Ranking eight arrangements of BeH₂⁴⁺ at R = 1.25 bohr

Two electrons (three for doublets and quartets) move in the continuum around fixed charges Z = 4, 1 and 1. In atomic units Ĥ is the sum of h = −∇²/2 − ΣZ/r for each electron and the Coulomb energies among the electrons and among the centres. With R = 1.25, the shapes are:
(a) H(1), H(2) and Be lie on a line in that order, with spacings R and 2R (C∞v)
(b) H(1), Be and H(2) lie on a line in that order, with spacings R and 2R (C∞v)
(c) Be, H(1) and H(2) lie on a line in that order, with spacings R and 2R (C∞v)
(d) H(1) and H(2) are each a distance R from Be, at an angle of 30° (C2v, in the yz plane)
(e) Be and H(2) are each a distance R from H(1), at an angle of 30° (Cs)
(f) H(1) and H(2) are each a distance R from Be, at an angle of 45° (C2v, in the yz plane)
(g) Be and H(2) are each a distance R from H(1), at an angle of 45° (Cs)
(h) H(1) and H(2) are each a distance R from Be, at an angle of 75° (C2v, in the yz plane)
How are their lowest singlets, triplets, doublets and quartets ordered?

Bounds are rounded outwards (lower ones down, upper ones up). Widths come from the printed bounds.

Each shape's own Coulomb energy, and certified bounds on its lowest one-electron levels, are:

shape | centres' energy | lower bounds on the levels of h
(a) | 1/1.25 + 4/2.5 + 4/3.75 ≈ 3.467 | 1σ −8.669, 2σ −3.006, 1π −2.649
(b) | 4/1.25 + 4/2.5 + 1/3.75 ≈ 5.067 | 1σ −9.204, 2σ −3.563, 1π −3.032
(c) | 4/1.25 + 1/2.5 + 4/3.75 ≈ 4.667 | 1σ −9.074, 2σ −3.612, 1π −2.935
(d) | 1/0.647 + 2·4/1.25 ≈ 7.95 | 1a₁ −9.618, 2a₁ −4.655, 1b₂ −3.457
(e) | 4/0.647 + 1/1.25 + 4/1.25 ≈ 10.182 | 1a′ −10.370, 2a′ −4.360, 3a′ −3.957
(f) | 1/0.957 + 2·4/1.25 ≈ 7.445 | 1a₁ −9.617, 2a₁ −4.452, 1b₂ −3.528
(g) | 4/0.9567 + 1/1.25 + 4/1.25 ≈ 8.181 | 1a′ −9.866, 2a′ −4.366, 3a′ −3.782
(h) | 2·4/1.25 + 1/1.522 ≈ 7.057 | 1a₁ −9.613, 2a₁ −4.133, 1b₂ −3.679

The electrons' repulsion is positive, so filling those levels gives a lower bound, called bare. Bazley's bound restores part of the repulsion, by the Cauchy–Schwarz inequality 1/r₁₂ ≥ (Q r₁₂ Q)⁻¹ on a set Q of orbital pairs. Correlated Gaussians give the upper bound. If that lies below Bazley's bound ρ on the next level of the same symmetry (or a later one, if several are treated together), their residual, weighted by the inverse kinetic energy, gives a third lower bound (Temple and Lehmann). The lowest singlet has no node and so is totally symmetric, while for other spins the lower bounds are taken over every symmetry and Gaussians are tried in the likeliest. The leading configurations' weights are uncertified. Energies below include the centres' own, unrounded. Each enclosure's width is divided by the difference between the table's highest and lowest upper bounds, and braces group overlapping enclosures.

singlet | lowest found | bare | Bazley | best enclosure | width
(a) | ¹Σ⁺ (1σ)² 98% | −13.872 | −11.677 | [−11.52372166, −11.52371471] | 0.00021%
(b) | ¹Σ⁺ (1σ)² 98% | −13.342 | −11.151 | [−10.9968338, −10.9968155] | 0.00055%
(c) | ¹Σ⁺ (1σ)² 98% | −13.482 | −11.287 | [−11.1375437, −11.1375310] | 0.00038%
(d) | ¹A₁ (1a₁)² 98% | −11.291 | −9.175 | [−8.9608240, −8.9607997] | 0.00073%
(e) | ¹A′ (1a′)² 98% | −10.559 | −8.342 | [−8.1896950, −8.1896796] | 0.00046%
(f) | ¹A₁ (1a₁)² 98% | −11.789 | −9.611 | [−9.4528901, −9.4528687] | 0.00064%
(g) | ¹A′ (1a′)² 98% | −11.551 | −9.374 | [−9.2138315, −9.2138178] | 0.00041%
(h) | ¹A₁ (1a₁)² 98% | −12.169 | −9.984 | [−9.8267090, −9.8266912] | 0.00053%

So (a) < (c) < (b) < (h) < (f) < (g) < (d) < (e), with (a) the lowest of these by at least 0.38617101. Of 28 comparisons with the upper bounds, the bare bounds settle 4, Bazley's 27 and the best 28. Without the centres' energy the order is (e) < (g) < (d) < (f) < (h) < (b) < (c) < (a).

triplet | lowest found | bare | Bazley | best enclosure | width
(a) | ³Σ⁺ 1σ 2σ 83% | −8.209 | −7.656 | [−7.650893, −7.650570] | 0.0079%
(b) | ³Σ⁺ 1σ 2σ 97% | −7.701 | −6.847 | [−6.838671, −6.838346] | 0.0080%
(c) | ³Σ⁺ 1σ 2σ 97% | −8.020 | −7.198 | [−7.188929, −7.188784] | 0.0035%
(d) | ³A₁ 1a₁ 2a₁ 99% | −6.328 | −5.478 | [−5.4626903, −5.4626354] | 0.0013%
(e) | ³A′ 1a′ 2a′ 96% | −4.549 | −3.579 | [−3.56600, −3.56441] | 0.039%
(f) | ³A₁ 1a₁ 2a₁ 98% | −6.624 | −5.761 | [−5.7496390, −5.7495727] | 0.0016%
(g) | ³A′ 1a′ 2a′ 98% | −6.051 | −5.132 | [−5.120722, −5.119872] | 0.021%
(h) | ³A₁ 1a₁ 2a₁ 98% | −6.689 | −5.823 | [−5.812635, −5.812524] | 0.0027%

So (a) < (c) < (b) < (h) < (f) < (d) < (g) < (e), with (a) the lowest of these by at least 0.461641. Of 28 comparisons with the upper bounds, the bare bounds settle 19, Bazley's 28 and the best 28. Without the centres' energy the order is (e) < (d) < (g) < (f) < (h) < (b) < (c) < (a).

doublet | lowest found | bare | Bazley | best enclosure | width
(a) | ²Σ⁺ | −16.878 | −13.713 | [−13.56182, −13.55516] | 0.48%
(f) | ²A₁ | −16.241 | −12.343 | [−12.16697, −12.16117] | 0.42%
(h) | ²A₁ | −16.302 | −12.401 | [−12.23292, −12.22306] | 0.71%

No doublet was sought for (b), (c), (d), (e) or (g). For the others (a) < (h) < (f), with (a) the lowest of these by at least 1.32224. Of 3 comparisons with the upper bounds, the bare bounds settle 0, Bazley's 2 and the best 3. Without the centres' energy the order is (f) < (h) < (a).

quartet | lowest found | bare | Bazley | best enclosure | width
(a) | ⁴Σ⁺ | −10.858 | −9.184 | [−9.184, −9.169] | 1.0%
(f) | ⁴B₂ | −10.152 | −7.758 | [−7.7511, −7.7328] | 1.3%
(h) | ⁴B₂ | −10.368 | −8.006 | [−7.9967, −7.9817] | 1.0%

No quartet was sought for (b), (c), (d), (e) or (g). For the others (a) < (h) < (f), with (a) the lowest of these by at least 1.1723. Of 3 comparisons with the upper bounds, the bare bounds settle 0, Bazley's 3 and the best 3. Without the centres' energy the order is (f) < (h) < (a).